Casimir inequalities for a spin-½ Heisenberg strip with five sites, one hexagon and two heptagons per cell

Each cell n ∈ ℤ has spins aₙ, bₙ, cₙ, dₙ and fₙ of length ½ (ħ = 1), and

H = Σₙ [aₙ·cₙ + bₙ·dₙ + aₙ·dₙ + bₙ·fₙ + fₙ·cₙ₊₁ + cₙ·aₙ₊₁ + dₙ·bₙ₊₁].

Bound the ground-state energy per cell, e, in exact rationals by adding angular momenta.

Bounds and percentage ranges are rounded outwards (lower ends down, upper ends up). The gap and percentages come from the printed bounds.

Averaged over n, let x = ⟨aₙ·cₙ + bₙ·dₙ⟩/2, y = ⟨aₙ·dₙ⟩, z = ⟨bₙ·fₙ + fₙ·cₙ₊₁⟩/2 and u = ⟨cₙ·aₙ₊₁ + dₙ·bₙ₊₁⟩/2, so that e = 2x + y + 2z + 2u. A block here is two groups of spins, with one coupling inside each and one between them. The pairs in a group of total length A add up to [A(A + 1) − Σs(s + 1)]/2, and groups of lengths A ≥ B have a scalar product in [−B(A + 1), AB]. A block's lowest level, averaged over its images under the lattice's symmetries, is a linear inequality on the means, and a linear program combines these.

Single bonds give x ≥ −3/4, y ≥ −3/4, z ≥ −3/4 and u ≥ −3/4, so e ≥ −3/2 − 3/4 − 3/2 − 3/2 = −21/4 = −5.25.

Blocks of three spins:
- b₁·(d₁ + f₁) ≥ −½×(1 + 1), so x + z ≥ −1 (the last optimum had −3/2).
- c₁·(a₁ + a₂) ≥ −½×(1 + 1), so x + u ≥ −1 (was −3/2).
- d₁·(a₁ + b₂) ≥ −½×(1 + 1), so y + u ≥ −1 (was −3/2).
- b₂·(d₁ + f₂) ≥ −½×(1 + 1), so z + u ≥ −1 (was −3/2).
Then e = (3/2)(x + z) + (1/2)(x + u) + (y + u) + (1/2)(z + u) ≥ −3/2 − 1/2 − 1 − 1/2 = −7/2 = −3.5. An optimal point is x = −1/2, y = −1/2, z = −1/2, u = −1/2.

Blocks of up to four spins:
- d₁·(a₁ + b₁ + b₂) ≥ −½×(3/2 + 1), so x + y + u ≥ −5/4 (was −3/2).
- b₂·(d₁ + d₂ + f₂) ≥ −½×(3/2 + 1), so x + z + u ≥ −5/4 (was −3/2).
- f₁·(b₁ + c₂) ≥ −½×(1 + 1), so z ≥ −1/2.
Then e = (x + y + u) + (x + z + u) + z ≥ −5/4 − 5/4 − 1/2 = −3. An optimal point is x = −1/2, y = −1/2, z = −1/2, u = −1/4. Such blocks of five or six gain nothing in x, y, z and u alone.

All two-group blocks of up to six among seven consecutive spins (ordered a₁, b₁, c₁, d₁, f₁, a₂, …), with 18 unknowns, give e ≥ −2.8952 from 17 inequalities, a separate certificate that is not printed.

From above, take products of blocks in which two groups at full length are coupled to their least total spin. The projection theorem gives the moments, and a bond between blocks has their product. Periods of 1 and 2 cells were searched.
- Single spins, repeated every cell: point a₁, b₁, f₁ up and c₁, d₁ down. Then x = −1/4, y = −1/4, z = (1/4 − 1/4)/2 = 0 and u = −1/4, so e ≤ −5/4 = −1.25.
- Pairs, repeated every two cells: couple a₁ with c₁ to a singlet, so that ⟨a₁·c₁⟩ = −3/4; likewise b₁ with d₁; likewise f₁ with c₂; likewise a₂ with d₂; likewise b₂ with f₂. Then x = (−2×3/4 + 2×0)/4 = −3/8, y = (0 − 3/4)/2 = −3/8, z = (2×0 − 2×3/4)/4 = −3/8 and u = 0, so e ≤ −15/8 = −1.875.
- Up to five spins: nothing lower was found.

Numerically, locally translation-invariant density matrices on 11 spins certify e ≥ −2.675 (0.6 s for the best cluster tried), and a matrix-product state of bond dimension 32 certifies e ≤ −2.479 (1 s). The gap between the rational bounds −2.8952 (from all two-group blocks) and −15/8 is 1.02, about 41% of |e| ≈ 2.479. By the numerical bounds, the rational lower bound's own error is 21 to 41% of that gap.

The matrix-product state has x = −0.274, y = −0.397, z = −0.416 and u = −0.351 (uncertified). Its excess over −3, which includes its own error, is the sum of each inequality's slack times its multiplier:

inequality | slack | multiplier | product
x + y + u ≥ −5/4 | 0.228 | 1 | 0.228
x + z + u ≥ −5/4 | 0.209 | 1 | 0.209
z ≥ −1/2 | 0.084 | 1 | 0.084

These products, from the rounded means, add up to 0.521.

With coupling J on the u bonds, e = 2x + y + 2z + 2Ju. Keep to coupled pairs. Other blocks then matter too:
- d₁·(a₁ + b₁) ≥ −½×(1 + 1), so x + y ≥ −1.

J | optimal x, y, z, u | e ≥
0 to 1 | −1/2, −1/2, −1/2, −1/4 | −5/2 − (1/2)J
1 to 3/2 | −1/4, −1/2, −1/2, −1/2 | −2 − J
3/2 to 4 | −1/4, −1/4, −1/4, −3/4 | −5/4 − (3/2)J